The dipole polarizability in a Fues model of Fr, from lines and sum rules

Each atom is modelled by one electron in the continuum, with the radial Hamiltonians H = −½d²/dr² + n_l(n_l − 1)/(2r²) − Z/r, whose levels are −Z²/(2(n_l + j)²) for j = 0, 1, … (atomic units). Here Fr has Z = 1, n_s = 1.83, n_p = 2.36. Such nodeless, coreless models only caricature real atoms, and the bounds are for the model. The ground state is the lowest s level, with energy E and radial function u. A state at ω above it has the strength s, the squared matrix element of z (dipole). Bound α = 2Σs/ω, from a few exact lines and the sums m_k = Σsωᵏ. Bounds are rounded outwards. Widths are taken from the printed bounds; other table entries, intermediate steps and diagnostics use unrounded values.

For Fr's p series, u = r^1.83 exp(−0.546448r) has ⟨r⁻²⟩ = 0.122686, ⟨r⁻¹⟩ = 0.298606, ⟨r⟩ = 4.26390 and ⟨r²⟩ = 22.0823. There, H − E multiplies ru by 0.546448/r − 0.98465/r². So m₀ = 22.0823/3 ≈ 7.3608, m₁ = (0.546448×4.26390 − 0.98465)/3 ≈ 0.44845 and m₂ = 0.032073. As the potential depends on l, m₁ is not the usual ½. The first line is at (1/2)(1/1.83² − 1/2.36²) = 0.059530, with s = 1.092896^4.66×0.847458^5.72 Γ(6.19)²/(3 Γ(4.66) Γ(5.72)×0.970177^12.38) ≈ 7.2218, or 98.1% of m₀. The next are 0.101 at 0.1050 and 0.0163 at 0.1230.

In each ω, the summand is decreasing and convex, with a negative third derivative. So whatever strength is not in explicit lines gives a lower bound if it is put at its mean m₁/m₀, and an upper one if it is all put at the next line, Δ. With m₂, a better upper bound shares it between Δ and x = (m₂ − Δm₁)/(m₁ − Δm₀) (Radau).

With no explicit line, the mean 0.06092 gives α ≥ 2(7.3608/0.060924) ≈ 241.6, and the gap α ≤ 2(7.3608/0.059530) ≈ 247.3. Subtracting its first line before rounding, Fr's p series has m₀ = 0.1390, m₁ = 0.01854 and m₂ = 0.006480, so the mean is 0.1334, and Radau puts 0.13524 at 0.1050 and 0.0037732 at x = 1.150. Then α ≥ 2(7.2218/0.059530 + 0.13901/0.13337) ≈ 244.7 and α ≤ 2(7.2218/0.059530 + 0.13524/0.10501 + 0.0037732/1.1499) ≈ 245.3.

explicit lines | ms, given the lines | strength left (Fr, p) | its mean ω | α ≥ | ≤ (Radau) | ≤ (all at Δ) | width/middle
0 | 0.3 | 7.36 | 0.0609 | 241.6 | 246.7 | 247.3 | 2.1%
1 | 0.4 | 0.139 | 0.133 | 244.71 | 245.21 | 245.28 | 0.20%
2 | 0.6 | 0.0385 | 0.207 | 244.91 | 245.13 | 245.17 | 0.090%
4 | 0.8 | 0.0169 | 0.313 | 244.99 | 245.11 | 245.14 | 0.049%
8 | 2 | 0.0118 | 0.388 | 245.021 | 245.097 | 245.13 | 0.031%
16 | 3 | 0.0104 | 0.419 | 245.028 | 245.095 | 245.120 | 0.027%

The first line removes 90% of the width. Sixteen leave 1.3% of it, and it cannot vanish, since the continuum always stays in the remainder.

At a frequency ν, 1/ω becomes ω/(ω² − ν²). The bounds hold even past the first resonance, as long as ν stays below the remainder:
ν | first line alone | α(ν), one line | α(ν), four lines
0.03 | 325.2 | [327.41, 328.04] | [327.78, 327.91]
0.052 | 1024 | [1026.31, 1027.28] | [1026.91, 1027.07]
0.073 | −481.6 | [−478.7, −476.6] | [−477.29, −477.10]
0.091 | −181.5 | [−177.7, −171.1] | [−172.96, −172.69]